Density-matrix bounds for diborane (B₂H₆) as its B1–H3 and B1–H4 and B2–H5 and B2–H6 bonds stretch, (8e, 8o)

The model geometry is D2h, with these bond lengths in Å: B1–H1, B1–H2, B2–H1, B2–H2 1.32; B1–H3, B1–H4, B2–H5, B2–H6 1.20. Angles: B2–H1–B1 83°, H3–B1–H1 109°. Dihedrals: B2–H1–B1–H2 0°, H3–B1–H1–B2 about 113°. From there B1–H3, B1–H4, B2–H5 and B2–H6 are set to r = 1, 1.2, 1.4, 1.7, 2, 2.4 and 3 Å, the pieces moving rigidly. At each point H is the Coulomb Hamiltonian of 8 electrons in the 8 natural orbitals of a ¹Ag CASSCF/cc-pVDZ solution, with 4 inner orbitals (2 ag, 1 b₁u, 1 b₂u) kept full. This finite model is defined by its integrals in double precision, and its lower bounds say nothing about the continuum.

Orbitals at 1.2 Å (D2h labels; main atomic weights):
1 (b₁u): σ(B–H); H3/H4/H5/H6 1s 48%, B 2s 33%
2 (ag): σ(B–H); H3/H4/H5/H6 1s 54%, B 2s 23%
3 (b₃u): σ(B–H); B 2p 57%, H3/H4/H5/H6 1s 42%
4 (b₂g): σ(B–H); H3/H4/H5/H6 1s 54%, B 2p 46%
5 (b₁u): σ*(B–H); H3/H4/H5/H6 1s 51%, B 2s 38%
6 (b₃u): σ*(B–H); H3/H4/H5/H6 1s 57%, B 2p 38%
7 (ag): σ*(B–H); H3/H4/H5/H6 1s 44%, B 2s 34%
8 (b₂g): σ*(B–H); B 2p 52%, H3/H4/H5/H6 1s 46%

E(r) is H's lowest singlet eigenvalue, in millihartree (mEh) from −52.815 hartree. The correlation energy will mean its depth below the restricted Hartree–Fock solution of H that is reached from Φ, the closed-shell determinant of these orbitals with most weight in that state. How do the lower bounds hold up along this path, and do MP2 or coupled cluster fall below them?

Energy bounds are rounded outwards (lower ones down, upper ones up), and MP2, CCSD and CCSD(T) energies towards E. The bounds' gaps, and the percentages that follow, come from the printed numbers.

⟨H⟩ is linear in the one- and two-electron density matrices (the moments), so its minimum under conditions that every state obeys is a lower bound, here certified in interval arithmetic. The minimizing moments are called the optimum. With annihilators a, occupations n = a†a and their total N, ⟨B†B⟩ ≥ 0 for any linear combination B of monomials aa (D), a†a† (Q) or a†a (G). For aaa (T1) or a†aa (T2), the three-electron terms cancel in ⟨B†B + BB†⟩ ≥ 0. The moments are spin-invariant, and obey the sum rules ⟨X(N − 8)⟩ = ⟨XS_z⟩ = 0 for X = 1 or a†a.

Full CI gives the trial state Ψ (¹Ag), which is numerically exact, so the gaps below are the lower bounds' own slack.
r | natural occupations | weight of Φ | correlation energy | E ≤
1 Å | 1.99 1.99 1.99 1.99 0.01 0.01 0.01 0.01 | 0.98 | 40.6 | 60.511
1.2 Å | 1.99 1.98 1.98 1.98 0.02 0.02 0.02 0.01 | 0.97 | 56.1 | −55.856
1.4 Å | 1.97 1.97 1.97 1.96 0.03 0.03 0.03 0.02 | 0.94 | 75.6 | −15.473
1.7 Å | 1.94 1.94 1.94 1.92 0.08 0.07 0.07 0.04 | 0.87 | 114 | 132.700
2 Å | 1.89 1.87 1.87 1.82 0.18 0.14 0.14 0.08 | 0.76 | 168 | 281.985
2.4 Å | 1.81 1.73 1.70 1.56 0.45 0.32 0.31 0.14 | 0.51 | 266 | 420.25
3 Å | 1.78 1.44 1.28 1.08 0.92 0.74 0.60 0.16 | 0.17 | 454 | 492.24

Lower bounds, with each gap as a share of the correlation energy:
r | DQ | DQG | DQG+T1 | DQG+T1+T2
1 Å | 5.2 (136%) | 58.610 (4.7%) | 60.265 (0.61%) | 60.504 (0.017%)
1.2 Å | −180.4 (222%) | −58.07 (3.9%) | −56.249 (0.70%) | −55.872 (0.029%)
1.4 Å | −619 (798%) | −18.36 (3.8%) | −16.174 (0.93%) | −15.513 (0.053%)
1.7 Å | −893 (900%) | 127.59 (4.5%) | 131.034 (1.5%) | 132.553 (0.13%)
2 Å | −954 (736%) | 271.95 (6.0%) | 278.38 (2.1%) | 281.462 (0.31%)
2.4 Å | −915 (502%) | 396.4 (9.0%) | 411.57 (3.3%) | 417.79 (0.92%)
3 Å | −825 (290%) | 462.5 (6.6%) | 478.99 (2.9%) | 486.63 (1.2%)
mean seconds | 0.1 | 0.3 | 0.6 | 3.1

Next is the DQG optimum, uncertified. An eigenvalue is the least value of a condition's mean square over B with coefficients of norm 1 (– if above −10⁻⁵). At 3 Å another singlet is so close that the optimum may resemble a mixture of states.
r | DQG gap | largest difference from Ψ's occupations | T1 eigenvalue | T2 eigenvalue | gap closed by T1
1 Å | 1.901 | 0.0010 | −0.0020 | −0.0043 | 87%
1.2 Å | 2.214 | 0.0020 | −0.0024 | −0.0051 | 82%
1.4 Å | 2.887 | 0.0036 | −0.0046 | −0.0098 | 76%
1.7 Å | 5.11 | 0.0069 | −0.011 | −0.021 | 67%
2 Å | 10.035 | 0.025 | −0.030 | −0.041 | 64%
2.4 Å | 23.85 | 0.10 | −0.062 | −0.11 | 64%
3 Å | 29.74 | 0.053 | −0.10 | −0.17 | 55%

At 1.2 Å, Ψ has the leading weights |22220000⟩ 0.966, |22110101⟩ 0.0033, |11221010⟩ 0.0030 (digits are occupations of that point's natural orbitals, in order). The DQG optimum violates T1, for example on orbitals 3 [σ(B–H)] and 6, 8 [σ*(B–H)]. For B = a₈↑a₆↑a₃↑ (braces are anticommutators), {B†, B} = n₃↑n₆↑n₈↑ + (1−n₃↑)(1−n₆↑)(1−n₈↑) = 1 − n₃↑ − n₆↑ − n₈↑ + n₃↑n₆↑ + n₃↑n₈↑ + n₆↑n₈↑ has the mean 0.0032 in Ψ, but −0.0008 in that optimum. Alone, this inequality gains next to nothing.

That optimum also violates T2, for example on orbitals 1, 2, 3, 4 [σ(B–H)]. Take B₁ = a†₂↓a₃↑a₁↑ and B₂ = a†₃↓a₄↑a₃↑.
rounded mean of | Ψ | DQG
{B₁†, B₁} = n₁↑(1−n₂↓)n₃↑ + (1−n₁↑)n₂↓(1−n₃↑) = n₂↓ − n₁↑n₂↓ + n₁↑n₃↑ − n₂↓n₃↑ | 0.0043 | 0.0055
{B₂†, B₂} = n₃↑(1−n₃↓)n₄↑ + (1−n₃↑)n₃↓(1−n₄↑) | 0.0035 | 0.0001
{B₁†, B₂} = −[n₃↑ + (1−n₃↑)]a†₁↑a†₃↓a₄↑a₂↓ = −a†₁↑a†₃↓a₄↑a₂↓ | −0.0018 | −0.0025
In the last column the cross term's size exceeds the Cauchy–Schwarz limit √(0.0055×0.0001) = 0.0007. For B = B₁ + 2B₂, ⟨B†B + BB†⟩ = 0.0055 + 4×0.0001 − 4×0.0025 = −0.0041, against 0.0111 in Ψ. Alone, this 2×2 block gains next to nothing.

At 3 Å, where the DQG gap is largest in mEh, Ψ has the leading weights |22220000⟩ 0.169, |22111100⟩ 0.119, |22202000⟩ 0.102. The DQG optimum violates T1, for example on orbitals 2, 3, 4 [σ(B–H)] and 6, 7 [σ*(B–H)]. Take B₁ = a₆↑a₄↑a₂↑ and B₂ = a₇↑a₄↑a₃↑.
rounded mean of | Ψ | DQG
{B₁†, B₁} = n₂↑n₄↑n₆↑ + (1−n₂↑)(1−n₄↑)(1−n₆↑) = 1 − n₂↑ − n₄↑ − n₆↑ + n₂↑n₄↑ + n₂↑n₆↑ + n₄↑n₆↑ | 0.114 | 0.091
{B₂†, B₂} = n₃↑n₄↑n₇↑ + (1−n₃↑)(1−n₄↑)(1−n₇↑) | 0.131 | −0.005
{B₁†, B₂} = [n₄↑ + (1−n₄↑)]a†₂↑a†₆↑a₇↑a₃↑ = a†₂↑a†₆↑a₇↑a₃↑ | 0.079 | 0.062
The last column's −0.005 for B₂ is already impossible, and the cross term makes it worse. For B = B₁ − 2B₂, ⟨B†B + BB†⟩ = 0.091 − 4×0.005 − 4×0.062 = −0.177, against 0.322 in Ψ. Alone, this 2×2 block gains next to nothing.

That optimum also violates T2, for example on orbitals 2, 3, 4 [σ(B–H)]. Take B₁ = a†₃↓a₄↑a₂↑ and B₂ = a†₂↓a₄↑a₃↑.
rounded mean of | Ψ | DQG
{B₁†, B₁} = n₂↑(1−n₃↓)n₄↑ + (1−n₂↑)n₃↓(1−n₄↑) = n₃↓ − n₂↑n₃↓ + n₂↑n₄↑ − n₃↓n₄↑ | 0.108 | 0.146
{B₂†, B₂} = (1−n₂↓)n₃↑n₄↑ + n₂↓(1−n₃↑)(1−n₄↑) | 0.130 | −0.001
{B₁†, B₂} = −[n₄↑ + (1−n₄↑)]a†₂↑a†₂↓a₃↓a₃↑ = −a†₂↑a†₂↓a₃↓a₃↑ | −0.033 | −0.088
The last column's −0.001 for B₂ is already impossible, and the cross term makes it worse. For B = B₁ + 2B₂, ⟨B†B + BB†⟩ = 0.146 − 4×0.001 − 4×0.088 = −0.210, against 0.496 in Ψ. Alone, this 2×2 block gains next to nothing.

MP2, CCSD (iterated from the CISD amplitudes) and CCSD(T) are floating-point values for the same H, on the restricted Hartree–Fock solution that Φ relaxes to. A value below a lower bound is marked with the first rung that shows it. A ? means that the printed bounds do not decide. Unmarked values lie above E.
r | HOMO–LUMO gap (hartree) | MP2 | CCSD | CCSD(T)
1 Å | 1.35 | 72.6 | 60.524 | 60.515
1.2 Å | 1.09 | −37.2 | −55.807 | −55.838
1.4 Å | 0.86 | 12.3 | −15.326 | −15.419
1.7 Å | 0.60 | 180.1 | 133.31 | 132.93
2 Å | 0.43 | 358.3 | 284.1 | 282.77
2.4 Å | 0.28 | 550.9 | 426.5 | 419.81 ?
3 Å | 0.15 | 709.4 | 162.0 < DQG | 111.7 < DQG
CCSD is below this H's exact energy at 3 Å, by at least 486.63 − 162.0 = 324.63 mEh (72% of the correlation energy). CCSD(T) is below this H's exact energy at 3 Å, by at least 486.63 − 111.7 = 374.93 mEh (83% of the correlation energy).

One point's lower bound and another's upper bound enclose E(3 Å) − E(1.2 Å), which the trial energies put at 548.096.
conditions | at least | at most | width over that
DQG | 462.5 − (−55.856) = 518.356 | 492.24 − (−58.07) = 550.31 | 5.8%
DQG+T1 | 478.99 − (−55.856) = 534.846 | 492.24 − (−56.249) = 548.489 | 2.5%
DQG+T1+T2 | 486.63 − (−55.856) = 542.486 | 492.24 − (−55.872) = 548.112 | 1.0%
DQG proves that 1.2 Å is the lowest of these points in this orbital space, whereas DQ cannot rule out 1.4 Å, 1.7 Å, 2 Å, 2.4 Å or 3 Å.